Is there a gap in a qubit chain with the moves 0011 ↔ 1001 and 0111 ↔ 1110?

Each site of an infinite chain has the states |0⟩, |1⟩, and H = Σhᵢ, where hᵢ acts on 4 consecutive sites as P₁ + P₂, with orthogonal projectors on
P₁: |0011⟩ − 2|1001⟩
P₂: |0111⟩ − 3|1110⟩
Bound Δ, the infimum of the positive spectrum over all finite defects and domain walls between zero-energy states.

All bounds are rounded outwards (lower ones down, upper ones up).

The moves conserve the count N(1). Up to period 3, the repeating patterns on which no term acts are 0, 1, 01 and 011.

Upper bounds. H maps a finite defect in such patterns only to other shapes and positions of it, and any positive level among these is at least Δ (z is the Bloch phase per step, tried at ±1). A search of hundreds of defects for low levels gave these examples:
- …000 11 000… and …000 1001 000… form a closed class, which stays in place. On it 5H = [[1,−2], [−2,4]]. Here there is 1 zero mode, and the next level is 1.
- …111 0 111… only hops, in steps of 3. On it 10H = 10 − 3z − 3z⁻¹. At z = 1 this is 2/5.
- …000 111 000…, …000 10011 000…, …000 11001 000…, …000 1001001 000… and …000 1000011 000… form a closed class, which travels in steps of 1. On it 10H = [[12−3z−3z⁻¹,−4,0,0,0], [−4,10,−4,0,0], [0,−4,10,−4,0], [0,0,−4,16,−4], [0,0,0,−4,2]]. At z = 1 the lowest level is at most 0.07544.
- …1010 0 111… reaches more than 1000 shapes. Keeping 3, 10, 40, 200, 1000 of them, always adding the narrowest neighbour (widths up to 3, 6, 9, 14, 18), and minimizing ⟨H²⟩/⟨H⟩, which ignores zero modes, gives Δ ≤ 0.942, 0.240, 0.0507, 0.0239, 0.00593.

On 5 sites, h₁+h₂ splits the strings on which it acts into connected classes:
00011 01001 (and 3 more with this spectrum): [[1,−2], [−2,4]]/5, eigenvalues 0, 1
00111 01110 10011 11001 11100: [[3,−3,−4,0,0], [−3,10,0,0,−3], [−4,0,10,−4,0], [0,0,−4,8,0], [0,−3,0,0,9]]/10, characteristic polynomial x(2500x⁴ − 10000x³ + 14325x² − 8650x + 1861), eigenvalues 0, 0.556, 0.730, 1.27, 1.44

On 7 sites, h₁+h₂+h₃+h₄ has these classes:
0000011 0001001 (and 11 more with this spectrum): [[1,−2], [−2,4]]/5, eigenvalues 0, 1
the 13 strings connected to 0000111: eigenvalues 0, 0.0838, 0.340, 0.424, 0.600, …
the 11 strings connected to 0001111: eigenvalues 0.0000446, 0.408, 0.518, 0.638, …
the 11 strings connected to 0010111: eigenvalues 5.01×10⁻⁶, 0.0414, 0.536, 0.626, …
the 9 strings connected to 0011111: eigenvalues 0.0000481, 0.492, 7/10, 0.908, …
0101111 0111101 1110101 (and 3 more with this spectrum): [[1,−3,0], [−3,10,−3], [0,−3,9]]/10, eigenvalues 0, 7/10, 13/10

Lower bounds. Let εₘ be the least nonzero level of m consecutive terms with open ends. Terms more than 3 apart commute, so their products are ≥ 0, and ‖h‖ ≤ 1. Squaring the block and adding its translates, as Knabe did, then gives Δ ≥ (mεₘ − 3²)/(m − 3), which no length below makes positive. A semidefinite program also looks for a γ for which H² − γH splits into positive m-term pieces and positive distant products, so Δ ≥ γ.
m | largest matrix | εₘ ≥ | in the class of | unknowns in the program | γ | seconds
4 | 13 | 0.000005 | 0010111 | 67 | fails (≈ −0.88) | 0.06
5 | 25 | 0.000004 | 00010111 | 279 | fails (≈ −0.79) | 0.1
6 | 39 | 0.000001 | 001010111 | 1039 | fails (≈ −0.78) | 0.7
7 | 65 | 0.0000008 | 0011010111 | – | not run | 0.09
8 | 119 | 0.0000004 | 00101010111 | – | not run | 0.1
9 | 236 | 0.0000001 | 001101010111 | – | not run | 0.3

So Δ ≤ 0.00593, and none of these lower bounds is positive.